The ground-state spin of Cu₁₁ as a ring of 11

All 11 sites are Cu²⁺ (s = 1/2). H = Σ J Sᵢ·Sⱼ over 11 bonds (model values, cm⁻¹):
J = 20 on 1–2, 1–11, 2–3, 3–4, 4–5, 5–6, 6–7, 7–8, 8–9, 9–10, 10–11
Without diagonalizing, which total spin from 1/2 to 11/2 has the least energy E(S)? M is the total Sᶻ.

Bounds are rounded outwards (lower ones down, upper ones up) unless marked “about”. Differences and the percentage come from the printed bounds.

Lieb–Mattis fails on the loop 1–2–3–4–5–6–7–8–9–10–11–1, with its 11 antiferromagnetic bonds. A best collinear state turns 2, 4, 6, 8, 10 down and frustrates 1–11, for an energy −55 + 2×5 = −45 and |M| = 1/2. A matrix-product state certifies E(1/2) ≤ −94.378. Any sector with a lower bound above that is out.

Split H − 40M into solvable pieces, whose minima add up to a lower bound. S(A) sums the spins on the sites A, and a ⊗ b → c gives the sizes of two spins and of their sum. M′ is a piece's own M:
  20 S₁·S₂ − 20M′ is least at 1/2 ⊗ 1/2 → 0: 20×(−0.75) − 20×0 = −15; likewise S₁·S₁₁, S₂·S₃, S₃·S₄, S₄·S₅, S₅·S₆, S₆·S₇, S₇·S₈, S₈·S₉, S₉·S₁₀ and S₁₀·S₁₁
The pieces' fields total 2×20 = 40 on every site. The sum is −11×15 = −165, so at M = S, E(S) ≥ −165 + 40S. That reaches −94.378 at S ≈ 1.77, and excludes S ≥ 5/2.

A moment bound minimizes ⟨H⟩ requiring only ⟨O†O⟩ ≥ 0 for spin polynomials O of a given degree (at degree 3, scalars and vectors on connected sites), and that S² acts as S(S+1) in the moments used. Optimality adds two facts about a sector's lowest state: ⟨[H, Sᵢ·Sⱼ×Sₖ]⟩ = 0, and ⟨[O, [H, O]]⟩ ≥ 0 for O = Σ c Sᵢ·Sⱼ. Certified bounds on E(S) (costs are for S = 1/2):
S | multiplets | degree 1 (5 moments, <0.1 s) ≥ | degree 2 (65, <0.1 s) ≥ | + optimality (65, 0.1 s) ≥ | + degree 3 (98, 0.1 s) ≥ | trial ≤
1/2 | 132 | −155.645 | −96.026 | −95.860 | −95.226 | −94.378
3/2 | 165 | −144.957 | −84.884 | −84.008 | −82.470 | −79.840
The spins not listed are already excluded.

Degree 1 removes none; degree 2 removes S = 3/2. E(1/2) is enclosed to 0.848 cm⁻¹ (0.90% of 94.378). So the ground state has S = 1/2, as the collinear state suggests. The lowest level of another spin lies between −82.47 + 94.378 = 11.908 and −79.84 + 95.226 = 15.386 cm⁻¹ higher. In H − hM, no higher spin crosses before h = 11.908 cm⁻¹, about 13 T at g = 2 (0.9337 cm⁻¹ per tesla).

Uncertified, symmetrized ⟨Sᵢ·Sⱼ⟩ at S = 1/2 in the last relaxation (trial state in brackets), for one bond of each symmetry class: −0.43 (−0.43) on 1–2.